Proving Temple's hypothesis for ¹Σ⁺, ³Σ⁺ and ³Π in He₃⁴⁺ beside a charge −1/2 (line, R = 1.25 bohr)

Two electrons move in the continuum around fixed point charges: He(1), He(2), X and He(3) lie on a line in that order, with spacing R, where R = 1.25. In atomic units Ĥ = h₁ + h₂ + 1/r₁₂, with h = −∇²/2 − 2/r_He(1) − 2/r_He(2) + (1/2)/r_X − 2/r_He(3). Energies omit the Coulomb energy among the centres, −2·1/1.25 + 4/1.25 − 1/2.5 + 4/2.5 + 4/3.75 ≈ 3.867. The point group is C∞v, of whose rotations about the z axis only multiples of 45° are used to sort the states. In each of the sectors ¹Σ⁺ (totally symmetric), ³Σ⁺ and ³Π (transforming like x), the levels are E₀ ≤ E₁ ≤ …, with each multiplet counted once. How much repulsion must a bound on E₁ keep for Temple's inequality to bound E₀?

Bounds are rounded outwards (lower ones and ρ down, upper ones up). Gaps and widths come from the printed numbers, and the gaps are rounded up.

For a normalized ψ of K symmetrized correlated Gaussians, λ = ⟨Ĥ⟩ is an upper bound and r = (Ĥ − λ)ψ is the residual. If λ < ρ ≤ E₁, then (Ĥ − E₀)(Ĥ − ρ) ≥ 0, which gives Temple's E₀ ≥ λ − ‖r‖²/(ρ − λ). Even with half its kinetic energy, h is certified to stay above −7.2. So with T the electrons' kinetic energy and any s > 0, Ĥ + c ≥ (T + s)/2 for c = 14.4 + s/2. Dividing the product by Ĥ + c discounts the residual's short wavelengths, and gives the weighted bound E₀ ≥ λ − μ(ρ + c)/(ρ − λ) for a certified μ ≥ 2⟨r|(T + s)⁻¹|r⟩. Both norms are rounded up far enough to cover the rounding of λ.

The states of h below −0.725 are counted by the eigenvalues above 1 of its Birman–Schwinger kernel. Expanding that in 2024 Sturmians, with a bound on the rest, shows that eigenvalue number 29 is at most 0.995, so there are only 28: 10×σ + 5×π + 3×δ + φ. Gaussian orbitals |i⟩ approximate those, and 2×π + 3×σ more, marked °, allow for correlation. Bounds on their residuals prove h ≥ Σ eᵢ|i⟩⟨i| − 0.725(1 − P), where P projects on all 35. These are the main ones used below, with their radius about the centre of |charge|, their mean inverse distance from each kind of centre (which shows where they sit) and their e:

orbital | √⟨r²⟩ | ⟨1/r_He(1)⟩ | ⟨1/r_He(2)⟩ | ⟨1/r_X⟩ | ⟨1/r_He(3)⟩ | e
1σ | 1.38 | 1.48 | 1.56 | 0.58 | 0.33 | −4.374
2σ | 1.61 | 1.43 | 1.34 | 0.65 | 0.44 | −3.184
3σ | 2.13 | 0.36 | 0.50 | 0.77 | 1.89 | −2.932
1π | 1.94 | 0.68 | 0.72 | 0.49 | 0.33 | −2.021
4σ | 2.4 | 0.52 | 0.63 | 0.49 | 0.41 | −1.730
2π | 2.6 | 0.40 | 0.43 | 0.51 | 0.49 | −1.456
5σ | 2.9 | 0.58 | 0.48 | 0.46 | 0.44 | −1.360
6σ | 2.9 | 0.51 | 0.52 | 0.52 | 0.38 | −1.316
3π | 3.5 | 0.39 | 0.44 | 0.35 | 0.30 | −1.127
4π | 3.5 | 0.36 | 0.34 | 0.34 | 0.36 | −1.025
5π | 4.8 | 0.25 | 0.27 | 0.29 | 0.28 | −0.837
7π° | 2.9 | 1.02 | 0.62 | 0.39 | 0.28 | −0.414
12σ° | 2.9 | 0.80 | 1.04 | 0.52 | 0.40 | −0.336

Without repulsion a configuration has its bare energy, the sum of its e. A state with an electron outside P is only known to lie above −4.374 − 0.725 = −5.099, a ceiling on every bound from these orbitals. Bazley's projection restores part of the repulsion: by Cauchy–Schwarz, 1/r₁₂ is at least the operator that is (Q r₁₂ Q)⁻¹ on a set Q of configurations and 0 elsewhere, so that replacement lowers every level. A bound is set either by an eigenvalue of the matrix inside Q or by something left outside. Q starts from the lowest two configurations. Each later step adds the lowest one outside if that holds the bound down, and otherwise the one that gains most at that step. The first few give a certificate: with their bare energies D on a diagonal and a rounded matrix M ≥ Q r₁₂ Q, completing squares in D + M⁻¹ − x leaves as many negative ones as there are eigenvalues below x. That is done with the exact M⁻¹ and shown rounded, without terms under 0.0005, and rounding M and x can leave it a little below the table's row for the same configurations. The conclusions use each table's last row, and not these short certificates. Each table also shows how far below λ the two bounds on E₀ fall with that ρ, rounded up.

¹Σ⁺ has 13·14/2 (σ⊗σ) + 7·8/2 (π⊗π) + 3·4/2 (δ⊗δ) + 1·2/2 (φ⊗φ) = 126 configurations. With K = 256 (26 s), λ = −7.6247959, ‖r‖² = 0.130, s = 2, c = 15.4 and μ = 5.80×10⁻⁶.

added to Q | its bare energy | ρ set by | ρ | ρ − λ | Temple gap | weighted gap
nothing |  | 1σ 2σ | −7.558 | 0.0667959 | 1.95 | 0.0006810
(1σ)² | −4.374 − 4.374 = −8.748 | 1σ 2σ | −7.558 | 0.0667959 | 1.95 | 0.0006810
1σ 2σ | −4.374 − 3.184 = −7.558 | 1σ 3σ | −7.306 | 0.3187959 | 0.408 | 0.0001473
1σ 3σ | −4.374 − 2.932 = −7.306 | Q's matrix | −7.016 | 0.6087959 | 0.214 | 0.0000799
2σ 3σ | −3.184 − 2.932 = −6.116 | Q's matrix | −7.008 | 0.6167959 | 0.211 | 0.0000790
1σ 6σ | −4.374 − 1.316 = −5.690 | Q's matrix | −7.006 | 0.6187959 | 0.211 | 0.0000787
1σ 4σ | −4.374 − 1.730 = −6.104 | Q's matrix | −7.005 | 0.6197959 | 0.210 | 0.0000786
all 126 |  | Q's matrix | −7.001 | 0.6237959 | 0.209 | 0.0000781

Dropping the repulsion already gives ρ > λ. For the first three, with x = −7.016:

rows of M | rows of M⁻¹, to four decimals | diagonal of D + M⁻¹ − x
1.118  −0.006  0.077 | 0.8961  −0.0067  −0.0239 | −0.8359
−0.006  1.134  −0.542 | −0.0067  0.9641  0.1723 | 0.4221
0.077  −0.542  3.036 | −0.0239  0.1723  0.3607 | 0.0707

The quadratic form is about −0.836(v₁ + 0.008v₂ + 0.029v₃)² + 0.422(v₂ + 0.409v₃)² + 0.0010v₃². Outside Q nothing is below (2σ)² at −6.368, so E₁ ≥ −7.016.

³Σ⁺ has 13·12/2 (σ⊗σ) + 7·6/2 (π⊗π) + 3·2/2 (δ⊗δ) = 102 configurations. With K = 256 (25 s), λ = −6.982451, ‖r‖² = 0.161, s = 2, c = 15.4 and μ = 1.54×10⁻⁵.

added to Q | its bare energy | ρ set by | ρ | ρ − λ | Temple gap | weighted gap
nothing |  | 1σ 3σ | −7.306 | −0.323549 | no bound | no bound
1σ 2σ | −4.374 − 3.184 = −7.558 | Q's matrix | −6.964 | 0.018451 | 8.73 | 0.007042
1σ 3σ | −4.374 − 2.932 = −7.306 | Q's matrix | −6.873 | 0.109451 | 1.48 | 0.001200
2σ 4σ | −3.184 − 1.730 = −4.914 | Q's matrix | −6.866 | 0.116451 | 1.39 | 0.001129
1σ 5σ | −4.374 − 1.360 = −5.734 | Q's matrix | −6.861 | 0.121451 | 1.33 | 0.001083
2σ 12σ° | −3.184 − 0.336 = −3.520 | Q's matrix | −6.856 | 0.126451 | 1.28 | 0.001041
2σ 6σ | −3.184 − 1.316 = −4.500 | Q's matrix | −6.852 | 0.130451 | 1.24 | 0.001010
all 102 |  | Q's matrix | −6.823 | 0.159451 | 1.01 | 0.000829

In this order it takes one configuration to lift ρ above λ. For the first three, with x = −6.867:

rows of M | rows of M⁻¹, to four decimals | diagonal of D + M⁻¹ − x
1.684  −0.414  −0.227 | 0.6227  0.0854  0.0582 | −0.0683
−0.414  3.070  −0.076 | 0.0854  0.3377  0.0177 | −0.1013
−0.227  −0.076  2.541 | 0.0582  0.0177  0.3993 | 2.3523

The quadratic form is about 2.352(v₃ + 0.025v₁ + 0.008v₂)² − 0.101(v₂ − 0.838v₁)² + 0.0014v₁². Outside Q nothing is below 2σ 3σ at −6.116, so E₁ ≥ −6.867, against the table's −6.866.

³Π has 13·7 (σ⊗π) + 7·3 (π⊗δ) + 3·1 (δ⊗φ) = 115 configurations. With K = 256 (44 s), λ = −5.784552, ‖r‖² = 0.106, s = 5, c = 16.9 and μ = 2.44×10⁻⁵. This ψ also reaches ³Φ, which Bazley's bound puts above −5.099.

added to Q | its bare energy | ρ set by | ρ | ρ − λ | Temple gap | weighted gap
nothing |  | 1σ 2π | −5.830 | −0.045448 | no bound | no bound
1σ 1π | −4.374 − 2.021 = −6.395 | 1σ 2π | −5.830 | −0.045448 | no bound | no bound
1σ 2π | −4.374 − 1.456 = −5.830 | 1σ 3π | −5.501 | 0.283552 | 0.374 | 0.000981
1σ 3π | −4.374 − 1.127 = −5.501 | Q's matrix | −5.484 | 0.300552 | 0.353 | 0.000927
1σ 5π | −4.374 − 0.837 = −5.211 | Q's matrix | −5.479 | 0.305552 | 0.347 | 0.000913
1σ 7π° | −4.374 − 0.414 = −4.788 | Q's matrix | −5.475 | 0.309552 | 0.343 | 0.000901
1σ 4π | −4.374 − 1.025 = −5.399 | Q's matrix | −5.473 | 0.311552 | 0.341 | 0.000895
all 115 |  | Q's matrix | −5.464 | 0.320552 | 0.331 | 0.000871

In this order it takes two configurations to lift ρ above λ. For the first three, with x = −5.484:

rows of M | rows of M⁻¹, to four decimals | diagonal of D + M⁻¹ − x
1.883  −0.258  0.353 | 0.5466  0.0387  −0.0544 | −0.3644
−0.258  2.967  −0.480 | 0.0387  0.3481  0.0478 | 0.0021
0.353  −0.480  3.207 | −0.0544  0.0478  0.3250 | 0.3080

The quadratic form is about −0.364(v₁ − 0.106v₂ + 0.149v₃)² + 0.316(v₃ + 0.133v₂)² + 0.0007v₂². Outside Q nothing is below 1σ 4π at −5.399, so E₁ ≥ −5.484.

Below, E₀ is enclosed by λ and the smallest gap. Separate Ritz calculations bound E₁ from above. The width of E₀'s enclosure is given relative to the ionization energy (the ion's ground energy, from a separate trial function, less this level's upper bound: −4.347 + 7.624 = 3.277 for ¹Σ⁺, −4.347 + 6.982 = 2.635 for ³Σ⁺, −4.347 + 5.784 = 1.437 for ³Π).

sector | leading configurations of E₀ → E₁ (uncertified) | E₀ | width | E₁ | E₁ − E₀
¹Σ⁺ | (1σ)² (96%) → 1σ 3σ (86%) | [−7.6248740, −7.6247959] | 0.0024% | [−7.001, −6.961] | [0.623, 0.664]
³Σ⁺ | 1σ 3σ (68%) → 1σ 2σ (68%) | [−6.983280, −6.982451] | 0.031% | [−6.823, −6.754] | [0.159, 0.230]
³Π | 1σ 1π (94%) → 1σ 2π (90%) | [−5.785423, −5.784552] | 0.061% | [−5.464, −5.426] | [0.320, 0.360]

The second Ritz value of ψ's Gaussians, −6.958 in ¹Σ⁺, is above E₁ and would be a false ρ. The lowest triplet is ³Σ⁺, as the same methods give ³Π ≥ −5.785423, ³Δ ≥ −5.222 and at least −5.099 in every other sector.